Spectral gap of a quantum graph with 13 vertices and 14 wires

The wires are AI, BD, CD, DJ, EG, FH, GM of length 1; AB, AG, BC, CE, CF, EK, FL of length 2. The Hamiltonian is −d²/dx², with ψ continuous and outgoing slopes that add up to zero at each vertex, so λ₁ = 0. Bound the gap λ₂. Does an extra wire raise it or lower it?

Bounds are rounded outwards (lower ones down, upper ones up). Percentages and ratios come from the printed bounds.

Cutting AI, CF, DJ, EK, FH, FL or GM disconnects the graph, so rearrangement compares it only with an interval of the same length 21 (Nicaise): λ₂ ≥ π²/441 ≥ 0.0223.

From above, take ψ linear on each wire, with A = −4, B = −1, C = 1, D = 0, E = −4, F = 9, G = −5, H = 9, I = −4, J = 0, K = −5, L = 11, M = −5.

wire | ℓ | ∫ψ′² | ∫ψ | ∫ψ²
AB | 2 | 9/2 | −5 | 14
AG | 2 | 1/2 | −9 | 122/3
AI | 1 | 0 | −4 | 16
BC | 2 | 2 | 0 | 2/3
BD | 1 | 1 | −1/2 | 1/3
CD | 1 | 1 | 1/2 | 1/3
CE | 2 | 25/2 | −3 | 26/3
CF | 2 | 32 | 10 | 182/3
DJ | 1 | 0 | 0 | 0
EG | 1 | 1 | −9/2 | 61/3
EK | 2 | 1/2 | −9 | 122/3
FH | 1 | 0 | 9 | 81
FL | 2 | 2 | 20 | 602/3
GM | 1 | 0 | −5 | 25
all | 21 | 57 | −1/2 | 509

With its mean removed, λ₂ ≤ 57/(509 − (−1/2)²/21) = 4788/42755 ≤ 0.1120.

On all such functions, ∫ψ′² − 0.108∫ψ² has the diagonal (1.82, 1.82, 2.248, 2.892, 1.82, 1.82, 2.356, 0.964, 0.964, 0.964, 0.428, 0.428, 0.964) and the off-diagonals −1.018 for ℓ = 1 and −0.536 for ℓ = 2. Of its pivots 1.82, 1.66, 2.08, 1.40, 1.59, 1.56, 1.44, 0.290, 0.121, −1.26, 0.352, 0.147, 0.053, one is negative, so these functions' gap exceeds 0.108. The rest of a general ψ vanishes at the vertices, adds its energy without a cross term, and costs at least π²/4. By Cauchy–Schwarz, 1/λ₂ ≤ 1/0.108 + 4/π², so λ₂ ≥ 0.1034. Dividing the wires into equal elements, the same two arguments give:

length | nodes | lower | upper | width/upper | time
1 | 20 | 0.1076 | 0.1089 | 1.2% | 2 ms
1/2 | 41 | 0.10782 | 0.10812 | 0.28% | 2 ms
1/4 | 83 | 0.107863 | 0.107938 | 0.069% | 7 ms
1/8 | 167 | 0.107873 | 0.107893 | 0.019% | 20 ms

On a wire of length ℓ, a solution of energy k² is fixed by its end values, which allows an exact count. The number of levels below k² is Σ⌊kℓ/π⌋ plus the number of negative Gaussian pivots of the vertex matrix with diagonal Σ cot kℓ and off-diagonals −1/sin kℓ.

Here every kℓ is below π, so only the pivots count.

k | pivots, A to M | count
0.32844 | 5.53, 5.04, 6.29, 4.22, 4.83, 4.73, 4.34, 0.866, 0.328, −4.73, 1.04, 0.409, 0.00027 | 1
0.32845 | 5.53, 5.04, 6.29, 4.22, 4.83, 4.73, 4.34, 0.866, 0.328, −4.74, 1.04, 0.409, −0.00015 | 2

The count alone gives 0.1078728 ≤ λ₂ ≤ 0.1078795, and its lower bound is 4.8 times the first one. The elements' best lower bound is sharper, so in all 0.107873 ≤ λ₂ ≤ 0.1078795.

An extra wire adds both a connection and some length. The same count is repeated for four of the 78 pairs of vertices, starting where the trial ψ differs most.

added | ℓ | trial ψ at its vertices | new λ₂ ≥ | new λ₂ ≤ | change of midpoint
GL | 1 | −5, 11 | 0.23668 | 0.23669 | +119%
GL | 3 | −5, 11 | 0.18823 | 0.18824 | +74%
GL | 8 | −5, 11 | 0.093296 | 0.093298 | −14%
BH | 1 | −1, 9 | 0.14910 | 0.14911 | +38%
BH | 3 | −1, 9 | 0.12662 | 0.12663 | +17%
BH | 8 | −1, 9 | 0.084596 | 0.084597 | −22%
BG | 1 | −1, −5 | 0.11382 | 0.11383 | +5.5%
BG | 3 | −1, −5 | 0.10762 | 0.10763 | −0.23%
BG | 8 | −1, −5 | 0.092674 | 0.092676 | −14%
EM | 1 | −4, −5 | 0.10510 | 0.10511 | −2.6%
EM | 3 | −4, −5 | 0.096597 | 0.096598 | −10%
EM | 8 | −4, −5 | 0.071924 | 0.071925 | −33%

Among these, the largest rise is 119%, for GL of length 1, and the largest fall is 33%, for EM of length 8.